A ring of 23 squares around 1/2 of a flux quantum

· · A B C · ·
· D E F G H ·
· I ○ ○ ○ J ·
K L M N O P Q
R S T U V · ·
W · · · · · ·

A flux f = 1/2 threads the hole ○, and the lettered unit squares are field-free, with Neumann walls. Bound the lowest eigenvalue λ₁ of the continuum magnetic Laplacian.

Bounds, including those on the difference between two levels, are rounded outwards (lower ones down, upper ones up). Gaps and that difference come from the printed bounds.

For an upper bound, let ψ have constant modulus, and let its phase change only across the strips from the hole to the outside: I and J of length 1; AE, BF, CG, MT, NU and OV of length 2. They add like resistors, to Σ1/length = 5, so λ₁ ≤ π²/(23×5) ≤ 0.0859.

From below, split ψ into its means on the squares and a remainder, which costs at least π². That gives 1/λ₁ ≤ 1/a + 1/π², where a is the lowest level of the squares' graph Laplacian, with the phase π on LM and ST. Less 0.0327, that matrix has these Gaussian pivots:

square | neighbours | diagonal | pivot
A | B E | 1.9673 | 1.967
B | A C F | 2.9673 | 2.459
C | B G | 1.9673 | 1.561
D | E I | 1.9673 | 1.967
E | A D F | 2.9673 | 1.818
F | B E G | 2.9673 | 1.581
G | C F H | 2.9673 | 1.160
H | G J | 1.9673 | 1.105
I | D L | 1.9673 | 1.062
J | H P | 1.9673 | 0.997
K | L R | 1.9673 | 1.967
L | I K M S | 3.9673 | 2.456
M | L N T | 2.9673 | 2.560
N | M O U | 2.9673 | 2.577
O | N P V | 2.9673 | 2.579
P | J O Q | 2.9673 | 1.558
Q | P | 0.9673 | 0.326
R | K S W | 2.9673 | 2.330
S | L R T | 2.9673 | 1.790
T | M S U | 2.9673 | 1.652
U | N T V | 2.9673 | 1.585
V | O U | 1.9673 | 0.291
W | R | 0.9673 | 0.00074

All 23 are positive, so a > 0.0327 and λ₁ ≥ 0.0325. On Crouzeix–Raviart triangles of diameter h:

h | edges | Liu's bound | linear Ritz | gap/Ritz | time
1 | 155 | 0.0373 | 0.0485 | 23% | 20 ms
1/2 | 586 | 0.0400 | 0.0446 | 10% | 50 ms
1/4 | 2276 | 0.0412 | 0.0431 | 4.4% | 80 ms
1/8 | 8968 | 0.04177 | 0.04249 | 1.7% | 0.4 s

Given Liu's bound on a higher level, Lehmann–Goerisch with quartic elements encloses two.

f | graph bound | given | λ₁ | λ₂ | strips' bound
1/12 | 0.00116 | λ₃ ≥ 0.252 | 0.001473 to 0.001474 | 0.1473 to 0.1474 | π²/4140 ≤ 0.00239
1/6 | 0.00464 | λ₃ ≥ 0.266 | 0.005865 to 0.005866 | 0.1313 to 0.1314 | π²/1035 ≤ 0.00954
1/4 | 0.0102 | λ₃ ≥ 0.282 | 0.01307 to 0.01308 | 0.1118 to 0.1119 | π²/460 ≤ 0.0215
1/3 | 0.0179 | λ₃ ≥ 0.295 | 0.02283 to 0.02284 | 0.09213 to 0.09214 | 4π²/1035 ≤ 0.0382
5/12 | 0.0268 | λ₃ ≥ 0.304 | 0.03432 to 0.03433 | 0.07426 to 0.07428 | 5π²/828 ≤ 0.0596
1/2 | 0.0325 | λ₃ ≥ 0.307 | 0.04212 to 0.04213 | 0.06429 to 0.06430 | π²/115 ≤ 0.0859

At f = 1/2 they avoid crossing by 0.0221 to 0.0222, and the lower quartic state has these probabilities, in percent and uncertified:

  ·   · 1.1 0.6 0.2   ·   ·
  · 3.1 1.6 0.6 0.1 0.2   ·
  · 5.1   ○   ○   ○ 1.3   ·
8.1 7.3 7.1 6.4 4.9 3.2 3.0
8.7 8.1 7.5 6.7 5.8   ·   ·
9.3   ·   ·   ·   ·   ·   ·